Frustrating spins 1/2 on a 12-site fragment of the face-centred cubic lattice

All 12 sites have spin s = 1/2. H = Σ J Sᵢ·Sⱼ over 21 bonds:
J = 1 on 1–5, 2–5, 3–5, 4–5, 5–7, 5–8, 6–9, 6–10, 6–11, 7–9, 7–12, 8–9, 8–12
J = x on 1–3, 2–4, 3–7, 4–8, 5–9, 9–10, 9–11, 9–12
As x rises from 0, bound the first point x* at which the ground state's total spin changes.

Bounds are rounded outwards (lower ones down, upper ones up), and the intercepts and slopes of the states' lines are rounded up. Percentages come from the printed bounds.

Write H = A + xB. For x ≤ 0, Lieb–Mattis applies to the sublattices {1,2,3,4,6,7,8} and {5,9,10,11,12}, of spins 7×1/2 = 7/2 and 5×1/2 = 5/2, so S = 1. Let E be the lowest energy with S = 1, and F that of the other 6 sectors. Certified diagonalization (<0.1 s) gives, at x = 0:
S | multiplets | energy ≥ | slope ⟨B⟩ ≤
0 | 132 | −4.398 | 0.467
1 | 297 | −4.868 | 1.633
2 | 275 | −4.799 | 1.386
3 | 154 | −4.146 | 1.469
4 | 54 | −2.648 | 1.454
The 2 sectors left out have energy ≥ −0.369.

Split B into solvable pieces, with S(…) summing spins:
  S₉·S(5,10,11,12) ≥ −(1/2)×(2 + 1) = −1.5
  S₃·S(1,7) ≥ −(1/2)×(1 + 1) = −1; likewise S₄·S(2,8)
So B ≥ −1.5 − 2×1 = −3.5. By Weyl, F ≥ −4.799 − 3.5x while E's state at x = 0 gives E ≤ −4.867 + 1.633x, so x* ≥ 0.068/5.133 ≥ 0.0132.

E and F are concave, so they lie above their chords and below their states' lines ⟨A⟩ + x⟨B⟩. The spin holds while one of E's lines is under F's chords, and has changed once one of F's lines is under E's chords. A coarse scan first finds the spin changed at x = 0.5, so start there.
x = 0.5: E ≥ −4.368 with line −4.082 − 0.569x, and F ≥ −4.397 (S = 0) with line −3.73 − 1.331x.
  −4.867 + 1.633x minus F's chord is −0.068 at 0 and 0.3465 at 0.5, so x* ≥ 0.5×0.068/0.4145 ≥ 0.082.
  −3.73 − 1.331x minus E's chord is 1.138 at 0 and −0.0275 at 0.5, so x* ≤ 0.5×1.138/1.1655 ≤ 0.49.
x = 0.3: E ≥ −4.432 with line −4.783 + 1.172x, and F ≥ −4.431 (S = 2) with line −4.738 + 1.025x.
  −4.867 + 1.633x minus F's chord is −0.068 at 0 and 0.0539 at 0.3, so x* ≥ 0.3×0.068/0.1219 ≥ 0.16.
x = 0.2: E ≥ −4.562 with line −4.84 + 1.398x, and F ≥ −4.542 (S = 2) with line −4.775 + 1.174x.
  [0, 0.2] is safe: at worst, at 0.2, −4.560 < −4.542.
  [0.2, 0.3] is safe: at worst, at 0.3, −4.4314 < −4.4310.
  −4.783 + 1.172x minus F's chord is −0.0004 at 0.3 and 0.2 at 0.5, so x* ≥ 0.3 + 0.2×0.0004/0.2004 ≥ 0.30.
x = 0.4: E ≥ −4.339 with line −4.495 + 0.393x, and F ≥ −4.338 (S = 2) with line −4.674 + 0.845x.
  −3.73 − 1.331x minus E's chord is 0.0766 at 0.4 and −0.0275 at 0.5, so x* ≤ 0.4 + 0.1×0.0766/0.1041 ≤ 0.48.
x = 0.35: E ≥ −4.3773 with line −4.7235 + 0.9897x, and F ≥ −4.3818 (S = 2) with line −4.71 + 0.9381x.
  −4.783 + 1.172x minus F's chord is −0.0004 at 0.3 and 0.009 at 0.35, so x* ≥ 0.3 + 0.05×0.0004/0.0094 ≥ 0.302.
  −4.738 + 1.025x minus E's chord is 0.0015 at 0.3 and −0.00195 at 0.35, so x* ≤ 0.3 + 0.05×0.0015/0.00345 ≤ 0.322.
x = 0.31: E ≥ −4.4201 with line −4.7739 + 1.1417x, and F ≥ −4.4208 (S = 2) with line −4.7331 + 1.0079x.
  −4.7739 + 1.1417x minus F's chord is −0.00039 at 0.3 and 0.000827 at 0.31, so x* ≥ 0.3 + 0.01×0.00039/0.001217 ≥ 0.3032.
  −4.7331 + 1.0079x minus E's chord is 0.00127 at 0.3 and −0.000551 at 0.31, so x* ≤ 0.3 + 0.01×0.00127/0.001821 ≤ 0.3070.
x = 0.305: E ≥ −4.4258 with line −4.7787 + 1.1571x, and F ≥ −4.4258 (S = 2) with line −4.7356 + 1.0162x.
  −4.7787 + 1.1571x minus F's chord is −0.00057 at 0.3 and 0.0000155 at 0.305, so x* ≥ 0.3 + 0.005×0.00057/0.0005855 ≥ 0.3048.
  −4.7331 + 1.0079x minus E's chord is 0.0001095 at 0.305 and −0.000551 at 0.31, so x* ≤ 0.305 + 0.005×0.0001095/0.0006605 ≤ 0.3059.

So 0.3048 ≤ x* ≤ 0.3059. The width is 0.36% of the lower end, and Weyl's bound reached 4.3% of that end. To first order in x, S = 2 would cross at (−4.799 + 4.868)/(1.633 − 1.386) ≈ 0.279. Classical spins start to cant near 0.319. Further diagonalization finds a ground state with S = 2 at x = 0.307; S = 0 at x = 0.5, 1, 1.5, 2, 3, 5 and 10.